Γ₈⊗t₂ Jahn–Teller model with anharmonicity: sixth level of a sector

An electronic quartet is coupled to three degenerate vibrations aᵢ through Hermitian 4×4 matrices with ΓᵢΓₖ + ΓₖΓᵢ = 2δᵢₖ. Their number of quanta, N = Σaᵢ†aᵢ, has no cut-off, and in units of one quantum
H = N + 0.5N(N − 1) + 0.4ΣᵢΓᵢ(aᵢ + aᵢ†).
Enclose the sixth-lowest eigenvalue E among the states that H connects to a state with no quanta.

Bounds are rounded outwards (lower ones down, upper ones up). Gaps and percentage errors come from the printed numbers.

With A = ΣΓᵢaᵢ, anticommutation gives AA† + A†A = 2N + 3. So repeated A† generates a chain from N = 0, along which A†A takes the values 0, 3, 2, 5, 4, …. In this chain d(n) = ⟨n|H|n⟩ and β(n) = ⟨n−1|H|n⟩², counting sites from 0.
d(2j) = 2j + 0.5(2j)(2j−1) = 2j² + j, β(2j) = 0.16(2j).
d(2j+1) = (2j+1) + 0.5(2j+1)(2j) = 2j² + 3j + 1, β(2j+1) = 0.16(2j+3).
Thus d = 0, 1, 3, 6, 10, 15, 21, 28, … and β = 0, 0.48, 0.32, 0.8, 0.64, 1.12, 0.96, 1.44, ….

For any weight q > 0, a link can lower the energy by at most qψ(n)² + (β/q)ψ(n−1)², by a completed square. So H ≥ diag R, with R(n) = d(n) − q(n) − β(n+1)/q(n+1) and q(0) = 0. For the tail, q(2j) = 0.8(2j) and q(2j+1) = 0.8(2j+3) give
R(2j) = 2j² + j − 0.8(2j) − 0.2 = 2j² − 0.6j − 0.2,
R(2j+1) = 2j² + 3j + 1 − 0.8(2j+3) − 0.2 = 2j² + 1.4j − 1.6.
Beyond site 8, R(n) ≥ R(9) = 36 ≥ x = 15.059, so there the pivots of H − x, eliminated inwards by p(n) = d(n) − x − β(n+1)/p(n+1), are at least q(n). From q(9) = 8.8, rounding down:
p(8): 20.941 − 1.76/8.8 → 20.741
p(7): 12.941 − 1.28/20.741 → 12.879
p(6): 5.941 − 1.44/12.879 → 5.829
p(5): −0.059 − 0.96/5.829 → −0.224
p(4): −5.059 + 1.12/0.224 → −0.059
p(3): −9.059 + 0.64/0.059 → 1.788
p(2): −12.059 − 0.8/1.788 → −12.507
p(1): −14.059 + 0.32/12.507 → −14.034
p(0): −15.059 + 0.48/14.034 → −15.025
With five negative pivots, Sylvester's law of inertia allows at most five levels below x, so E ≥ 15.059.

Cutting the chain after site 8 can only raise each level (Ritz). At x = 15.061, rounding up:
p(8): 20.939 → 20.939
p(7): 12.939 − 1.28/20.939 → 12.878
p(6): 5.939 − 1.44/12.878 → 5.828
p(5): −0.061 − 0.96/5.828 → −0.225
p(4): −5.061 + 1.12/0.225 → −0.083
p(3): −9.061 + 0.64/0.083 → −1.35
p(2): −12.061 + 0.8/1.35 → −11.468
p(1): −14.061 + 0.32/11.468 → −14.033
p(0): −15.061 + 0.48/14.033 → −15.026
Six are negative, so E < 15.061.

Likewise, with more digits and enough sites to converge, for levels 1 to 7:
level | uncoupled | lower | upper
1 | 0 | −0.3758 | −0.3757
2 | 1 | 1.2025 | 1.2026
3 | 3 | 2.9154 | 2.9155
4 | 6 | 6.0945 | 6.0946
5 | 10 | 9.9419 | 9.9420
6 | 15 | 15.0597 | 15.0598
7 | 21 | 20.9570 | 20.9571
Levels 1 and 2 stay at least 1.57 apart.

Levels 5 to 7 have the mean spacing D ≈ 5.51. Each row is a separate certificate, whose pivots keep more digits than the worked ones.
last site kept | lower (pivots) | upper (chain cut there) | gap/D | time
5 | 15.02 | 15.22 | 0.036 | 3 ms
6 | 15.0574 | 15.0627 | 9.6e-4 | 3 ms
7 | 15.059767 | 15.059814 | 8.5e-6 | 3 ms
8 | 15.05979918 | 15.05979932 | 2.5e-8 | 5 ms
9 | 15.0597992789 | 15.0597992792 | 5.4e-11 | 4 ms

The uncertified eigenvector's largest weights are 93.1% on site 5, 4.2% on site 4 and 2.6% on site 6, with ⟨N⟩ ≈ 4.98. Second-order perturbation theory about site 5 gives 15 + 1.12/5 − 0.96/6 ≈ 15.0640, which is too high by 0.076% of D.